Raising a 2-RDM bound without knowing the answer: the valence electrons of AlB⁺ at 4.05 Å

AlB⁺, with its nuclei 4.05 Å apart along z. We keep 5 electrons in 8 localized ROHF/cc-pVTZ orbitals of the doublet, and freeze the other 12. Filled in the mean field: 1 = s(B), 2 = s(Al). Half filled: 3 = px(B). Empty: 4 = py(Al), 5 = px(Al), 6 = pz(Al), 7 = py(B), 8 = pz(B).

H = Σ h_pq E_pq + ½ Σ (pq|rs)(E_pq E_rs − δ_qr E_ps), where E_pq = a_p†a_q + b_p†b_q, and a and b annihilate up and down electrons. Our bounds are for this finite model, defined by these rounded integrals, with h_pq = h_qp, (pq|rs) = (qp|rs) = (rs|pq) and all others zero. Repulsion integrals under 2 were replaced by their mean field. All energies are in millihartree.
h11 = −1744, h22 = −1423, h33 = −1481, h44 = −1143, h55 = −1145, h66 = −1182, h77 = −1502, h88 = −1517, h12 = −8, h16 = 29, h18 = 46, h26 = −75, h28 = 8, h35 = 19, h47 = −8, h68 = 13
(11|11) = 459, (11|22) = 133, (11|33) = 437, (11|44) = 128, (11|55) = 129, (11|66) = 143, (11|77) = 451, (11|88) = 454, (22|22) = 373, (22|33) = 129, (22|44) = 322, (22|55) = 322, (22|66) = 324, (22|77) = 128, (22|88) = 133, (33|33) = 449, (33|44) = 124, (33|55) = 126, (33|66) = 138, (33|77) = 416, (33|88) = 419, (44|44) = 312, (44|55) = 276, (44|66) = 278, (44|77) = 124, (44|88) = 127, (55|55) = 311, (55|66) = 278, (55|77) = 125, (55|88) = 128, (66|66) = 314, (66|77) = 137, (66|88) = 143, (77|77) = 480, (77|88) = 433, (88|88) = 486
(13|13) = 92, (16|16) = 3, (17|17) = 94, (18|18) = 96, (24|24) = 68, (25|25) = 68, (26|26) = 69, (35|35) = 2, (37|37) = 24, (38|38) = 24, (45|45) = 18, (46|46) = 18, (56|56) = 18, (78|78) = 25
(11|12) = 2, (11|16) = −25, (11|18) = −7, (11|26) = 26, (11|28) = −7, (11|35) = −21, (11|68) = 5, (22|12) = −2, (22|16) = 10, (22|18) = −19, (22|28) = 8, (22|35) = 10, (22|68) = 3, (33|16) = −24, (33|26) = 24, (33|28) = −6, (33|35) = −22, (33|68) = 4, (44|12) = −2, (44|16) = 8, (44|18) = −17, (44|28) = 7, (44|35) = 8, (44|68) = 2, (55|12) = −2, (55|16) = 8, (55|18) = −17, (55|28) = 7, (55|35) = 9, (55|68) = 2, (66|16) = 9, (66|18) = −23, (66|28) = 5, (66|35) = 7, (66|68) = 2, (77|16) = −25, (77|18) = 2, (77|26) = 24, (77|28) = −6, (77|35) = −20, (77|47) = −2, (77|68) = 4, (88|12) = 2, (88|16) = −24, (88|18) = 8, (88|26) = 26, (88|28) = −7, (88|35) = −19, (88|68) = 4
(12|18) = −2, (12|26) = 3, (13|15) = −6, (13|25) = 4, (13|36) = −7, (13|56) = 3, (16|35) = 2, (17|24) = 4, (17|46) = 2, (17|67) = −8, (17|78) = 3, (18|26) = −7, (18|35) = −2, (18|68) = −5, (23|25) = 3, (24|48) = 2, (25|36) = 2, (25|58) = 3, (37|57) = −2, (38|58) = −2

We want a good lower bound on the energy E of the lowest doublet, and will compare with a trial state only at the end. The variational 2-RDM (two-electron reduced density matrix) lower bound, or bootstrap, is a semidefinite program. Its unknowns are the one- and two-body moments (expectation values), and it minimizes ⟨H⟩ under conditions that the true state meets. The moments that it finds, the minimizer, need not be those of any state. They can be taken real, and averaged over spin rotations and the changes of orbitals' signs that leave H unchanged. For an open shell, averaging over rotations makes the program smaller but the bound weaker. We start with the sum rules ⟨N⟩ = 5, ⟨E_pq N⟩ = 5⟨E_pq⟩ and ⟨S²⟩ = ¾, and with ⟨O†O⟩ ≥ 0 for every O that removes two electrons (the P condition), adds two (Q) or moves one (G). At each step we try further conditions, going on to larger ones, up to a limit, if none gains much. We shortlist them by their results, and from that list keep the cheapest that gains at least half as much as the best.

For orbital 1, say, α1 = a1†a1, β1 = b1†b1, α1′ = 1 − α1, n1 = E11, m1 = 2 − n1, S1 is its spin, and z1, s1 and d1 project on zero, single and double occupation. Numbers are computed in floating point unless they are called proved. Proved bounds are rounded outwards. Unproved energies and gains can be off by 1 in their last digit, as we round them so that they add up. Working uses the printed numbers, an expectation value given without working uses the unrounded moments, and a 0 may be a small number rounded.

Step 1. P, Q and G give −5497.499. We show a few of the moments, rounded, in units of 10⁻⁴.
moment | meaning | minimizer
n8 | electrons in pz(B) | 6095
n6 | electrons in pz(Al) | 2018
n3 | electrons in px(B) | 1992
m1n8 | holes in s(B) times electrons in pz(B) | 1935
m1n3 | holes in s(B) times electrons in px(B) | 1897
m1n7 | holes in s(B) times electrons in py(B) | 1866
S6·S8 | spin correlation of pz(Al) and pz(B) | −578
S1·S8 | spin correlation of s(B) and pz(B) | 273
S3·S7 | spin correlation of px(B) and py(B) | 164
E71² | a pair from s(B) to py(B) | −3587
E31² | a pair from s(B) to px(B) | −3507
E52² | a pair from s(Al) to px(Al) | −2869

Erdahl's T1 condition is ⟨O†O + OO†⟩ ≥ 0 for any sum O of products of three annihilators. The three-body terms cancel. T2 is like T1, but for products of a creator followed by two annihilators. The negative eigenvalues of the whole T1 matrix, over spin orbitals, add up to −1891 in those units, with most weight on products of the orbitals 178 (23%), 138 (22%), 256 (12%) and 246 (11%). Those of T2 add up to −6766, led by 1†18 (13%), 2†28 (10%), 2†26 (9%) and 1†16 (7%).

To find the numbered tests, we scan thousands of simple inequalities at the minimizer, and pick a few that it breaks, favouring short ones with a large estimated gain.

(1) X = β4 + β5 + β6 − α2′ takes integer values, so X(X − 1) ≥ 0.
⟨½X(X − 1)⟩ = ⟨α2′ − α2′β4 − α2′β5 − α2′β6 + β4β5 + β4β6 + β5β6⟩ = 659 − 225 − 235 − 418 + 14 + 5 + 9 = −191, which is impossible.

(2) X = n3 + n7 + n8 − m1, the electrons in s(B), px(B), py(B) and pz(B) less 2, takes integer values, so X² ≥ X.
⟨X⟩ = ⟨n3 + n7 + n8 − m1⟩ = 1992 + 1720 + 6095 − 1967 = 7840
⟨X²⟩ = ⟨m1 + n3 + n7 + n8 + 2 z1 + 2 d3 + 2 d7 + 2 d8 − 2 m1n3 − 2 m1n7 − 2 m1n8 + 2 n3n7 + 2 n3n8 + 2 n7n8⟩ = 1967 + 1992 + 1720 + 6095 + 2(956) + 2(343) + 2(362) + 2(140) − 2(1897) − 2(1866) − 2(1935) + 2(657) + 2(380) + 2(268) = 6590
⟨½X(X − 1)⟩ = ½(6590) − ½(7840) = −625, which is impossible.

T2′ extends T2 by letting each of its two squares add its own single annihilators, on any of the same orbitals, to O. Braces limit O to some orbitals. Three sets in braces give the orbitals for each of O's three factors. Doublet or quartet limits O to that spin.
A condition's cost is its number of Lagrange multipliers: one for an equation or inequality, and r(r + 1)/2 for each spin block with r rows, which makes 6304 for P, Q and G. Its least eigenvalue is that of its matrix at the current minimizer, in the moments' units, with a row for each distinct product of operators. Its gain is the rise in the bound when we add it and solve again.
To search for good orbitals for a type of condition, we estimate the gains of many choices, solve with up to three of the most promising, and list the best. Other candidates may just take the orbitals of a numbered test. In all we solve with 9 conditions, and list 7.
condition | cost | least eigenvalue | gain
(2) alone | 1 | – | 6.541
(1) alone | 1 | – | 4.157
quartet T1 on {1,2,3,4,5,6} | 210 | 89 | 0.000
T1 on {1,3,7,8} | 220 | −179 | 0.433
T2 on {1,2,6}†{2,8}{1,6,8} | 681 | −404 | 1.608
T1 on {2,8}{1,6,8}{3,5,7} | 681 | −244 | 0.842
T2′ on {1,2}†{1,2,6}{1,6,8} | 744 | −430 | 1.558
We keep (2) alone, and the bound rises to −5490.958.

Step 2. The unit is now 10⁻³. From here on we mostly pick moments that have changed a lot, or that a test below depends on.
moment | meaning | last minimizer | minimizer
m2 | holes in s(Al) | 132 | 120
n3 | electrons in px(B) | 199 | 312
S1·S3 | spin correlation of s(B) and px(B) | 9 | 21
S1·S8 | spin correlation of s(B) and pz(B) | 27 | 30
E71² | a pair from s(B) to py(B) | −359 | −377

The negative eigenvalues of T1 add up to −288, led by 178 (17%), 138 (14%), 137 (10%) and 188 (6%). Those of T2 add up to −2310, led by 1†18 (4%), 2†28 (4%), 1†13 (3%) and 2†23 (3%).

(3) The spin of pz(B) can couple to s(B) only while that holds one electron, and S1·S8 is −¾ in a singlet and ¼ in a triplet. So S1·S8 ≤ ¼ s1.
⟨¼ s1 − S1·S8⟩ = ¼(7) − 30 = −28.25, which is impossible.

(4) While s(B) holds one electron, the other orbitals have spin 0 or 1, to make ½ in all. Then S1·S = ½(S² + S1² − (S − S1)²) is ¾ or −¼. So S1·S ≤ ¾ s1.
⟨S1·S⟩ = ⟨¾ s1 + S1·S2 + S1·S3 + S1·S4 + S1·S5 + S1·S6 + S1·S7 + S1·S8⟩ = ¾(7) + (−2) + 21 + (−2) + (−3) + (−3) + 6 + 30 ≈ 52
⟨¾ s1 − S1·S⟩ = ¾(7) − 52 ≈ −47, which is impossible.

(5) The spin of s(Al) can't pair fully with px(B) and pz(B) at once. They have spin j ≤ 1, and its product with a spin ½ is at least −(j + 1)/2. So S2·(S3 + S8) ≥ −s2.
⟨s2 + S2·S3 + S2·S8⟩ = 1 + (−9) + (−12) = −20, which is impossible.

We can ask that a few orbitals have a positive reduced density matrix, with only the electron numbers and spins that the other orbitals can complete. Its higher moments are new unknowns, shared with any other condition on those orbitals. A density matrix has a row for each allowed state. Higher moments are chosen to make the least eigenvalue as large as possible, even where kept conditions share them.
We solve with 14 conditions, and list 10.
condition | cost | least eigenvalue | gain
(1) alone | 1 | – | 0.063
(4) for every choice of orbitals | 8 | – | 4.544
density matrix of {1,8} | 15 | −14 | 2.071
(3) for every choice of orbitals | 56 | – | 4.892
(5) for every choice of orbitals | 168 | – | 0.735
T1 on {1,3,7,8} | 220 | −17 | 0.611
T2′ on {1}†{1,2}{3,7,8} | 274 | −43 | 4.665
T1 on {1,2}{7,8}{3,5,6,7} | 570 | −27 | 0.975
quartet T1 on {1,2,3,4,5,6,7} | 630 | 6.7 | 0.000
T2 on {1,2,7}†{1,7}{3,7,8} | 681 | −38 | 4.682
The last addition has cut the gain of (1) from 4.157 to 0.063. We keep (4) for every choice of orbitals, and the bound rises to −5486.414.

Step 3.
moment | meaning | last minimizer | minimizer
m1 | holes in s(B) | 199 | 167
S2·S6 | spin correlation of s(Al) and pz(Al) | 1 | 7
S3·S7 | spin correlation of px(B) and py(B) | 19 | −1
S3·S8 | spin correlation of px(B) and pz(B) | 29 | 13
E61 | an electron from s(B) to pz(Al) | 0 | 12

The negative eigenvalues of T1 add up to −225, led by 116 (11%), 178 (10%), 268 (8%) and 256 (7%). Those of T2 add up to −2172, led by 1†16 (3%), 2†28 (3%), 1†18 (3%) and 2†26 (2%).

(6) W = S1·S2 − 2 S2·S6 vanishes unless s(Al) has an unpaired electron. If only orbital 1 has one too, W ≥ −¾, and if only 6 has, W ≥ −½. If both have, W is −¼ in the quartet and ¼ ± ½√7 in the doublets. So, rounding down, W ≥ −(9/8) s2.
⟨(9/8) s2 + S1·S2 − 2 S2·S6⟩ = (9/8)(5) + (−4) − 2(7) ≈ −12.4, which is impossible.

(7) The spin of s(B) can't pair fully with s(Al), py(Al), px(Al) and pz(Al) at once. They have spin j ≤ 2. So S1·(S2 + S4 + S5 + S6) ≥ −(3/2) s1.
⟨(3/2) s1 + S1·S2 + S1·S4 + S1·S5 + S1·S6⟩ = (3/2)(8) + (−4) + (−4) + (−6) + (−8) = −10, which is impossible.

We solve with 24 conditions, and list 12. From a long list like this one we also drop some at random, but never the best of all.
condition | cost | least eigenvalue | gain
(7) alone | 1 | – | 0.552
(3) for every choice of orbitals | 56 | – | 1.502
density matrix of {1,2,6} | 104 | −0.88 | 0.933
(6) for every choice of orbitals | 336 | – | 1.197
quartet T1 on {1,2,3,4,5,6,7} | 630 | 11 | 0.000
T1 on {2,4,5,6,8} | 875 | −6.2 | 0.533
T2′ on {2,6,8}†{1,2}{1,2,6,8} | 1110 | −27 | 1.279
T1 on {1,2,6}{1,2,6,8}{2,3,5,6,7,8} | 2398 | −14 | 0.224
T1 on {2,3,4,5,6,8} | 2695 | −6.4 | 0.752
T2 on {1,2,6,8}†{1,2,6}{3,6,8} | 2874 | −30 | 2.363
T1 on {2,3,4,5,6,7,8} | 6958 | −6.4 | 0.809
T2 on {1,2,3,5,6,8}†{2,6,8}{1,2,5,6} | 8745 | −33 | 2.870
We keep (3) for every choice of orbitals, and the bound rises to −5484.912.

Step 4. The unit is now 10⁻⁴.
moment | meaning | last minimizer | minimizer
m1 | holes in s(B) | 1672 | 1543
m2 | holes in s(Al) | 1247 | 1180
S1·S8 | spin correlation of s(B) and pz(B) | 153 | 7
S5·S8 | spin correlation of px(Al) and pz(B) | −145 | 5
E61E82 | electrons from s(B) to pz(Al) and from s(Al) to pz(B) | 279 | −60

The negative eigenvalues of T1 add up to −2432, led by 268 (10%), 116 (8%), 178 (7%) and 226 (6%). Those of T2 add up to −24126, led by 1†16 (4%), 2†28 (3%), 2†26 (2%) and 1†18 (2%).

(8) This tests the amplitude for moving an electron from s(B) to pz(Al) with the T2 operators u = b1†a1a6, v = b3†a1a3 and w = b6†a1a6, writing (u,v) for ⟨u†v + vu†⟩.
(u,u) = ⟨α1β1′α6 + α1′β1α6′⟩ = ⟨α1′ − α1′β1′ − α1′α6 + β1′α6⟩ = 771 − 757 − 240 + 229 = 3
(v,v) = ⟨α1α3β3′ + α1′α3′β3⟩ = ⟨α3 − α1′α3 + α1′β3 − α3β3⟩ = 1462 − 370 + 374 − 227 = 1239
(w,w) = ⟨α1α6β6′ + α1′α6′β6⟩ = ⟨α6 − α1′α6 + α1′β6 − α6β6⟩ = 602 − 240 + 229 − 249 = 342
(u,v) = ⟨−a6†b3†b1a3⟩ = −273
(u,w) = ⟨b6†b1α1′ − b6†b1α6⟩ = 16 − (−86) = 102
(v,w) = ⟨−a3†b6†b3a6⟩ = −79
For O = 6u + v − w, (O,O) = 36(3) + 1239 + 342 + 12(−273) − 12(102) − 2(−79) = −2653, which is impossible.

(9) X = β4 + β5 + α6 − α2′ takes integer values, so X(X − 1) ≥ 0.
⟨½X(X − 1)⟩ = ⟨α2′ − α2′β4 − α2′β5 − α2′α6 + β4β5 + β4α6 + β5α6⟩ = 590 − 217 − 242 − 283 + 26 + 48 + 49 = −29, which is impossible.

We solve with 9 conditions, and list 8.
condition | cost | least eigenvalue | gain
(9) alone | 1 | – | 0.290
(8) with any coefficients | 6 | −72 | 0.363
(8) for every choice of orbitals | 336 | – | 0.342
density matrix of {2,4,5,6} | 847 | −2.6 | 2.160
T1 on {1,2,5,6,8}{1,2,3,5,6,7}{2,3,5,6,7,8} | 6735 | −160 | 0.441
T2 on {1,2,3,5,6,8}†{2,6,8}{1,2,5,6} | 8745 | −320 | 2.215
T2 on {1,2,5,6,8}†{1,2,6}{2,3,5,6,8} | 10345 | −317 | 2.913
T2′ on {1,2,3,6,8} | 10455 | −394 | 3.037
We keep the density matrix of {2,4,5,6}, and the bound rises to −5482.752.

Step 5.
moment | meaning | last minimizer | minimizer
m1 | holes in s(B) | 1543 | 1505
m2n3 | holes in s(Al) times electrons in px(B) | 475 | 785
S3·S7 | spin correlation of px(B) and py(B) | 28 | 91
S6·S7 | spin correlation of pz(Al) and py(B) | 9 | −53
E86 | an electron from pz(Al) to pz(B) | −1875 | −1967

The negative eigenvalues of T1 add up to −2723, led by 268 (9%), 288 (8%), 116 (7%) and 178 (6%). Those of T2 add up to −24925, led by 1†16 (3%), 2†28 (3%), 1†28 (3%) and 1†13 (2%).

(10) X = β3 + α4 + β5 + β6 − α2′ takes integer values, so X(X − 1) ≥ 0.
⟨½X(X − 1)⟩ = ⟨α2′ − α2′β3 − α2′α4 − α2′β5 − α2′β6 + β3α4 + β3β5 + β3β6 + α4β5 + α4β6 + β5β6⟩ = 579 − 202 − 174 − 200 − 238 + 18 + 7 + 92 + 2 + 17 + 26 = −73, which is impossible.

(11) This tests the amplitude for moving an electron from s(B) to pz(Al) with the T2 operators u = b1†a1a6, v = b1†a2a8, w = b2†a2a8 and x = b3†a1a3.
(u,u) = ⟨α1β1′α6 + α1′β1α6′⟩ = ⟨α1′ − α1′β1′ − α1′α6 + β1′α6⟩ = 1
(v,v) = ⟨β1′α2α8 + β1α2′α8′⟩ = ⟨α2′ − β1′α2′ + β1′α8 − α2′α8⟩ = 174
(w,w) = ⟨α2β2′α8 + α2′β2α8′⟩ = ⟨α2′ − α2′β2′ − α2′α8 + β2′α8⟩ = 8
(x,x) = ⟨α1α3β3′ + α1′α3′β3⟩ = ⟨α3 − α1′α3 + α1′β3 − α3β3⟩ = 1216
(u,v) = ⟨a2†a8†a6a1⟩ = 91
(u,w) = 0
(u,x) = ⟨−a6†b3†b1a3⟩ = −303
(v,w) = ⟨b2†b1α2′ − b2†b1α8⟩ = 114
(v,x) = 0
(w,x) = 0
For O = 5u − 2v + 2w + x, (O,O) = 25(1) + 4(174) + 4(8) + 1216 − 20(91) + 20(0) + 10(−303) − 8(114) − 4(0) + 4(0) = −3793, which is impossible.

We solve with 9 conditions, and list 7.
condition | cost | least eigenvalue | gain
(10) alone | 1 | – | 0.056
(11) with any coefficients | 10 | −114 | 0.394
T2 on {1,2,3}†{1,2}{3,6,8} | 837 | −261 | 0.663
T1 on {1,2,6,8}{1,2,3,7,8}{1,2,3,7,8} | 2226 | −193 | 0.437
T2′ on {1,2,3,6,8} | 10455 | −423 | 2.504
T2 on {1,2,5,6,8}†{1,5,6,8}{2,3,6,8} | 12015 | −341 | 2.032
T2′ on {1,2,3,5,6,8}†{1,2,3,6,8}{1,2,3,6,8} | 15033 | −425 | 3.091
We keep T2′ on {1,2,3,6,8}, and the bound rises to −5480.248.

We stop here, at our limit of five steps.

How much is still missing? The bound has risen by 17.251, while the sum of T2's negative eigenvalues, in units of 10⁻³, has gone from −677 to −1069. But that sum can't see what T2 itself misses, so a small one doesn't mean a small gap. To know, we need an upper bound.
A configuration lists the number of electrons in each orbital. The upper bound comes from a trial state, here the lowest doublet eigenvector, at −5474.059. Its main configurations, with their weights rounded down, are 22000001 84.8%, 22000100 5.2%, 02000021 2.3%, 02200001 2.2%, 20002001 1.4%, 20020001 1.4%. So the gap was 23.440 and is now 6.189, with 74% of it closed.

These five additions cost 11367. Leaving out each addition in turn would lose 0.000, 0.857, 0.373, 1.627 and 2.504. So (2) could now be dropped. For comparison, P, Q and G would leave 22.522 with all of T1 at a cost of 15792, or 6.576 with all of T2′ at a cost of 164856.

For the member of the multiplet with Sz = S, which S₊ annihilates, instead of the average over rotations, P, Q and G alone would cost 18200 and leave an energy gap of 12.744.

For the conditions that we kept, the Lagrange multipliers write H as a constant plus terms with nonnegative expectation values (a sum-of-squares certificate, too long to print). Rounding them and the trial state, checking in exact arithmetic and rounding the result outwards proves −5480.248 ≤ E ≤ −5474.058.
Evaluating the certificate in the trial state shows where the remaining gap is, rounded so as to add up: 1.348 in P, 1.689 in Q, 1.762 in G, 0.001 in (2), 0.032 in (4) for every choice of orbitals, 0.064 in (3) for every choice of orbitals, 0.188 in the density matrix of {2,4,5,6} and 1.105 in T2′ on {1,2,3,6,8}.